Testing twelve moments of five fermion modes

The c are fermion operators, and n = c†c. Does any state have these means?
  (a) ⟨n₂⟩ = 0.72, ⟨n₃⟩ = 0.84, ⟨n₄⟩ = 0.88, ⟨n₅⟩ = 0.28, ⟨n₁n₃⟩ = 0.12, ⟨n₂n₄⟩ = 0.64, ⟨n₄n₅⟩ = 0.2, ⟨c†₄c₅⟩ = −0.2, ⟨n₂c†₁c₃⟩ = 0, ⟨n₂c†₄c₅⟩ = −0.16, ⟨n₄c†₁c₃⟩ = −0.28, ⟨c†₁c†₅c₄c₃⟩ = −0.2
  (b) ⟨n₂⟩ = 0.52, ⟨n₃⟩ = 0.16, ⟨n₄⟩ = 0.68, ⟨n₅⟩ = 0.32, ⟨n₁n₃⟩ = 0.06, ⟨n₂n₄⟩ = 0.46, ⟨n₄n₅⟩ = 0.16, ⟨c†₄c₅⟩ = 0.24, ⟨n₂c†₁c₃⟩ = −0.2, ⟨n₂c†₄c₅⟩ = 0.24, ⟨n₄c†₁c₃⟩ = 0, ⟨c†₁c†₅c₄c₃⟩ = 0
  (c) ⟨n₂⟩ = 0.75, ⟨n₃⟩ = 0.8, ⟨n₄⟩ = 0.4, ⟨n₅⟩ = 1, ⟨n₁n₃⟩ = 0.1, ⟨n₂n₄⟩ = 0.05, ⟨n₄n₅⟩ = 0.4, ⟨c†₄c₅⟩ = −0.2, ⟨n₂c†₁c₃⟩ = 0.45, ⟨n₂c†₄c₅⟩ = 0, ⟨n₄c†₁c₃⟩ = 0, ⟨c†₁c†₅c₄c₃⟩ = −0.5
  (d) ⟨n₂⟩ = 0.25, ⟨n₃⟩ = 0.3, ⟨n₄⟩ = 0.9, ⟨n₅⟩ = 0.75, ⟨n₁n₃⟩ = 0.1, ⟨n₂n₄⟩ = 0.2, ⟨n₄n₅⟩ = 0.65, ⟨c†₄c₅⟩ = 0.15, ⟨n₂c†₁c₃⟩ = 0, ⟨n₂c†₄c₅⟩ = 0.1, ⟨n₄c†₁c₃⟩ = −0.3, ⟨c†₁c†₅c₄c₃⟩ = 0

(a) For A = x₁·c†₁c₃ + x₂·n₂ + x₃·n₄ + x₄·c†₄c₅ with real x, every state has ⟨A†A⟩ = xᵀMx ≥ 0 (the G condition). Here Mᵢⱼ is the real part of ⟨Oᵢ†Oⱼ⟩, for the operators O in A. The given means are real, so the adjoint of each operator has the same mean:
  M₁₁ = ⟨n₃⟩ − ⟨n₁n₃⟩; M₁₂ = ⟨n₂c†₁c₃⟩; M₁₃ = ⟨n₄c†₁c₃⟩; M₁₄ = ⟨c†₁c†₅c₄c₃⟩
  M₂₂ = ⟨n₂⟩; M₂₃ = ⟨n₂n₄⟩; M₂₄ = ⟨n₂c†₄c₅⟩
  M₃₃ = ⟨n₄⟩; M₃₄ = ⟨c†₄c₅⟩
  M₄₄ = ⟨n₅⟩ − ⟨n₄n₅⟩
With the given numbers, M = [[0.72, 0, −0.28, −0.2], [0, 0.72, 0.64, −0.16], [−0.28, 0.64, 0.88, −0.2], [−0.2, −0.16, −0.2, 0.08]]. No principal 2 × 2 minor is negative. Completing squares,
  25xᵀMx = (2/9)(9x₂ + 8x₃ − 2x₄)² + (1/90)(−45x₁ − 13x₃ + 10x₄)² + (1/590)(−135x₁ + 59x₃)² − (2088/59)x₁².

The squared forms are independent, so a negative coefficient makes xᵀMx negative for some x, and no state has these means. For example, A = n₄ + c†₁c₃ + 2c†₄c₅ demands ⟨n₃⟩ + ⟨n₄⟩ + 4⟨n₅⟩ + 4⟨c†₄c₅⟩ − ⟨n₁n₃⟩ − 4⟨n₄n₅⟩ + 2⟨n₄c†₁c₃⟩ + 4⟨c†₁c†₅c₄c₃⟩ ≥ 0, but 0.84 + 0.88 + 4·0.28 + 4·(−0.2) − 0.12 − 4·0.2 + 2·(−0.28) + 4·(−0.2) = −0.24.

(b) With the given numbers, M = [[0.1, −0.2, 0, 0], [−0.2, 0.52, 0.46, 0.24], [0, 0.46, 0.68, 0.24], [0, 0.24, 0.24, 0.16]]. Completing squares,
  50xᵀMx = 5(x₁ − 2x₂)² + 2(3x₂ + 3x₃ + 2x₄)² + (1/16)(5x₂ + 16x₃)² − (217/16)x₂².

No state has these means: A = n₂ + c†₁c₃ − c†₄c₅ demands ⟨n₂⟩ + ⟨n₃⟩ + ⟨n₅⟩ − ⟨n₁n₃⟩ − ⟨n₄n₅⟩ + 2⟨n₂c†₁c₃⟩ − 2⟨n₂c†₄c₅⟩ − 2⟨c†₁c†₅c₄c₃⟩ ≥ 0, but 0.52 + 0.16 + 0.32 − 0.06 − 0.16 + 2·(−0.2) − 2·0.24 = −0.1.

(c) With the given numbers, M = [[0.7, 0.45, 0, −0.5], [0.45, 0.75, 0.05, 0], [0, 0.05, 0.4, −0.2], [−0.5, 0, −0.2, 0.6]]. Completing squares,
  20xᵀMx = (1/3)(−5x₁ − 2x₃ + 6x₄)² + (1/15)(9x₁ + 15x₂ + x₃)² + (1/60)(4x₁ − 59x₃)² − (617/12)x₃².

No state has these means: A = −n₂ + n₄ + 2c†₁c₃ + 2c†₄c₅ demands ⟨n₂⟩ + 4⟨n₃⟩ + ⟨n₄⟩ + 4⟨n₅⟩ + 4⟨c†₄c₅⟩ − 4⟨n₁n₃⟩ − 2⟨n₂n₄⟩ − 4⟨n₄n₅⟩ − 4⟨n₂c†₁c₃⟩ − 4⟨n₂c†₄c₅⟩ + 4⟨n₄c†₁c₃⟩ + 8⟨c†₁c†₅c₄c₃⟩ ≥ 0, but 0.75 + 4·0.8 + 0.4 + 4 + 4·(−0.2) − 4·0.1 − 2·0.05 − 4·0.4 − 4·0.45 + 8·(−0.5) = −0.35.

(d) With the given numbers, M = [[0.2, 0, −0.3, 0], [0, 0.25, 0.2, 0.1], [−0.3, 0.2, 0.9, 0.15], [0, 0.1, 0.15, 0.1]]. Completing squares,
  20xᵀMx = (2x₁ − 3x₃)² + (1/2)(2x₂ + 3x₃ + 2x₄)² + (1/3)(3x₂ + x₃)² + (25/6)x₃².

No square has a negative coefficient, which proves nothing by itself. But the means are those of −2|11010⟩ − |11001⟩ + |10110⟩ + |10101⟩ + 3|10011⟩ − 2|00111⟩ (created in the order of the modes), of squared norm 20.